Effective mass along ∇x from the ground state's density, in a face-centred cubic lattice with space group Fm3̄m

In the infinite continuum, H = −∇² + (∇²√ρ)/√ρ has ground state √ρ, where

ρ = 1 + 0.2 C₁ − 0.4 C₂
C₁ = cos 2x + cos 2y + cos 2z
C₂ = cos 3x cos y cos z + cyclic

For small k along ∇x the lowest band is φ|k|². Bound φ = m/m*, which is also a mean-field condensate's superfluid fraction at this density. “+ cyclic” adds the two images, under x → y → z → x, of all the terms before it in its sum.

Bounds are rounded outwards (lower ones down, upper ones up). Percentages come from the printed numbers.

For periodic u, the state √ρ exp(iκ(x + u)) has energy κ²J, where J = ⟨ρ|∇(x + u)|²⟩ is a mean over the cell. The best u is exact to order κ², so φ = min J. Subdivision and a term-by-term estimate prove 0.39 ≤ ρ ≤ 2.8, so φ ≥ 0.39. By Cauchy–Schwarz, any conserved current also gives a lower bound. A uniform one gives φ ≥ 1/⟨1/ρ⟩ ≥ 0.88, and straight streamlines (Leggett) the mean of each line's harmonic mean, φ ≥ 0.92. At fixed x, ρ averages to 1 + 0.2 cos 2x, so the best u(x) gives the harmonic mean of that, φ ≤ 0.980.

Any u has a residual r = ∇·ρ∇(x + u), and correcting it would lower J by exactly ⟨r (−∇·ρ∇)⁻¹ r⟩. Replacing ρ there by its extremes puts the minimum between J − R/0.39 and J − R/2.8, where R = ⟨r (−∇²)⁻¹ r⟩. These 23 waves are needed, with −∇²f = tf:

wave | t | mean square
f₁ = sin 2x | 4 | 1/2
f₂ = sin 3x cos y cos z | 11 | 1/8
f₃ = sin x cos 3y cos z + sin x cos y cos 3z | 11 | 1/4
f₄ = sin x cos y cos z | 3 | 1/8
f₅ = sin 2x cos 2y + sin 2x cos 2z | 8 | 1/2
f₆ = sin 2x cos 2y cos 2z | 12 | 1/8
f₇ = sin 4x | 16 | 1/2
f₈ = sin 3x cos 3y cos z + sin 3x cos y cos 3z | 19 | 1/4
f₉ = sin x cos 3y cos 3z | 19 | 1/8
f₁₀ = sin 4x cos 2y + sin 4x cos 2z | 20 | 1/2
f₁₁ = sin 2x cos 4y + sin 2x cos 4z | 20 | 1/2
f₁₂ = sin 4x cos 2y cos 2z | 24 | 1/8
f₁₃ = sin 2x cos 4y cos 2z + sin 2x cos 2y cos 4z | 24 | 1/4
f₁₄ = sin 5x cos y cos z | 27 | 1/8
f₁₅ = sin x cos 5y cos z + sin x cos y cos 5z | 27 | 1/4
f₁₆ = sin 4x cos 4y + sin 4x cos 4z | 32 | 1/2
f₁₇ = sin 6x | 36 | 1/2
f₁₈ = sin 4x cos 4y cos 2z + sin 4x cos 2y cos 4z | 36 | 1/4
f₁₉ = sin 2x cos 4y cos 4z | 36 | 1/8
f₂₀ = sin 6x cos 2y + sin 6x cos 2z | 40 | 1/2
f₂₁ = sin 2x cos 6y + sin 2x cos 6z | 40 | 1/2
f₂₂ = sin 6x cos 2y cos 2z | 44 | 1/8
f₂₃ = sin 2x cos 6y cos 2z + sin 2x cos 2y cos 6z | 44 | 1/4

∇x·∇C₁ = −2 f₁ and ∇x·∇C₂ = −3 f₂ − f₃. So u = 0 has r = −0.4 f₁ + 1.2 f₂ + 0.4 f₃ and R = 0.4²×(1/2)/4 + 1.2²×(1/8)/11 + 0.4²×(1/4)/11 ≈ 0.04000, giving 0.897 ≤ φ ≤ 0.986, which gains nothing from below. Next vary u in f₁, f₂ and f₃.

−∇·(C₁∇f₁) = 4 f₅ + 4 f₇
−∇·(C₂∇f₁) = f₃ + f₄ + 3 f₈ + 5 f₁₄
−∇·(C₁∇f₂) = 9 f₂ + (5/2) f₄ + (13/2) f₈ + (17/2) f₁₄
−∇·(C₂∇f₂) = (1/2) f₅ + (3/2) f₆ + (5/4) f₁₀ + (5/4) f₁₁ + 3 f₁₂ + (3/2) f₁₃ + 2 f₁₆ + (9/4) f₁₇ + (9/4) f₁₈ + (5/2) f₂₀ + (11/4) f₂₂
−∇·(C₁∇f₃) = 5 f₄ + (13/2) f₈ + 13 f₉ + (17/2) f₁₅
−∇·(C₂∇f₃) = (1/2) f₁ + (5/4) f₁₀ − (5/4) f₁₁ + 3 f₁₂ + (3/2) f₁₃ + 2 f₁₆ + (9/4) f₁₈ + (9/2) f₁₉ + (5/2) f₂₁ + (11/4) f₂₃

With coefficients c₁, c₂ and c₃, J = 1 + 0.4 c₁ − 0.3 c₂ − 0.2 c₃ + 2 c₁² − 0.2 c₁c₃ + 1.6 c₂² + 2.75 c₃². Near its minimum, u = −0.098 f₁ + 0.094 f₂ + 0.033 f₃ has J ≈ 0.96299 and
r = −0.0014 f₁ − 0.0032 f₂ − 0.0022 f₃ − 0.1192 f₄ + 0.0972 f₅ + 0.0564 f₆ + 0.0784 f₇ − 0.2827 f₈ − 0.0858 f₉ + 0.0635 f₁₀ + 0.0305 f₁₁ + 0.1524 f₁₂ + 0.0762 f₁₃ − 0.3558 f₁₄ − 0.0561 f₁₅ + 0.1016 f₁₆ + 0.0846 f₁₇ + 0.1143 f₁₈ + 0.0594 f₁₉ + 0.094 f₂₀ + 0.033 f₂₁ + 0.1034 f₂₂ + 0.0363 f₂₃.
Then R ≈ 0.00395 (its largest parts being 27% from f₈, 15% from f₄ and 15% from f₅), so 0.9528 ≤ φ ≤ 0.9616. The best u has the symmetry of ∇x·∇ρ, and all such waves up to a cutoff give:

symmetrized waves in u | J ≤ | φ ≥ | φ ≤ | width/(1 − φ) | time
5 with t ≤ 11 | 0.9618 | 0.9552 | 0.9609 | 14% | 0.9 ms
11 with t ≤ 20 | 0.9607 | 0.9575 | 0.9603 | 6.9% | 1 ms
25 with t ≤ 40 | 0.95957 | 0.95930 | 0.95954 | 0.59% | 5 ms
58 with t ≤ 75 | 0.959479 | 0.959452 | 0.959475 | 0.057% | 2 ms
131 with t ≤ 136 | 0.95946814 | 0.95946762 | 0.95946807 | 0.0011% | 7 ms

So 1.04224416 ≤ m*/m ≤ 1.04224466. Second order in ρ − 1 gives 1 − 0.04000, which is provably too high, by about 1.3% of 1 − φ.

Changing the modulation gives:

ρ | second order | certified φ
1 + 0.1 C₁ − 0.2 C₂ | 0.9900 | [0.9901, 0.9902]
1 − 0.1 C₁ + 0.2 C₂ | 0.9900 | [0.9890, 0.9891]
1 + 0.2 C₁ | 0.9800 | [0.9793, 0.9794]